Proving the ground-state spin of a Möbius ladder with 4 rungs as a hopping varies

The eight sites have one orbital each, and the 12 bonds are 1–2–…–8, 1–5, 1–8, 2–6, 3–7 and 4–8. The Hamiltonian is H = −t Σ hᵢⱼ + U Σ nᵢ↑nᵢ↓, where hᵢⱼ = Σσ (c†ᵢσ cⱼσ + h.c.) hops along a bond. Here t = −1 and U = 12, so energies are in units of |t|.

Let H(λ) be this Hamiltonian with the hopping on 1–2, 1–8, 2–3, 3–4, 4–5 and 5–6 multiplied by λ. E(S) is the finite model's lowest energy with six electrons and total spin S. Which spin is lowest at each point of 0.2 ≤ λ ≤ 0.8?

Lower bounds are rounded down, intervals where the spin is proved are rounded inwards, and those that contain a crossing outwards. Percentages come from the printed intervals.

Values on a grid prove nothing in between, but each E is a minimum of functions linear in λ, and so is concave. It therefore lies above the chord through any two lower bounds, between their points, and below the straight line ⟨H(λ)⟩ of any one trial state, whose slope is that state's hopping energy on the scaled bonds per unit λ. The lower bounds below come from verified Cholesky factorizations (the numbers of multiplets are 1176 for S = 0 and 1512 for S = 1; 8.6 s in all), and the lines from the lowest state at each point, rounded upwards.

λ | E(0) ≥ | line above E(0) | E(1) ≥ | line above E(1) | other spins ≥
0.2 | −3.8399 | −3.6719 − 0.8395λ | −3.8915 | −3.7097 − 0.9083λ | −3.6583
0.4 | −4.0760 | −3.1964 − 2.1987λ | −4.1070 | −3.5927 − 1.2854λ | −3.9169
0.43 | −4.1531 | −2.9346 − 2.8334λ | −4.1526 | −3.3168 − 1.9436λ | −3.9594
0.44 | −4.1820 | −2.8905 − 2.9349λ | −4.1732 | −3.2331 − 2.1363λ | −3.9737
0.5 | −4.3697 | −2.7286 − 3.2819λ | −4.3097 | −3.1341 − 2.351λ | −4.0616
0.8 | −5.5055 | −2.1451 − 4.2004λ | −5.0836 | −2.8594 − 2.7801λ | −4.5440

The lines above E(0) from λ = 0.5 and 0.8 meet at λ ≈ 0.63527, at a height of −4.8135. The nearest rival chord, under E(1), is at −4.6587 there and clears both ends too, so S = 0 on that whole interval. Between λ = 0.4 and 0.43, the chord under E(0) minus the line −3.5927 − 1.2854λ above E(1) goes from 0.03086 to −0.007678, which gives S = 1 from 0.4 up to 0.424. The points were chosen one at a time, each near the middle of a long stretch that was still open. Using every interval's chords and the lines from its two ends, they decide this much:

point added | proved | share of the range left open
0.2 and 0.8 | S = 1 on (0.2, 0.227); S = 0 on (0.61, 0.8) | 64%
0.5 | S = 1 on (0.2, 0.259); S = 0 on (0.469, 0.8) | 35%
0.4 | S = 1 on (0.2, 0.418); S = 0 on (0.453, 0.8) | 5.8%
0.44 | S = 1 on (0.2, 0.422); S = 0 on (0.434, 0.8) | 2.0%
0.43 | S = 1 on (0.2, 0.4291); S = 0 on (0.4298, 0.8) | 0.12%

The triplet and the singlet cross somewhere in 0.4291 ≤ λ ≤ 0.4298. At λ = 0.43 their lines' slopes are −1.9436 and −2.8334, so raising λ favours the singlet.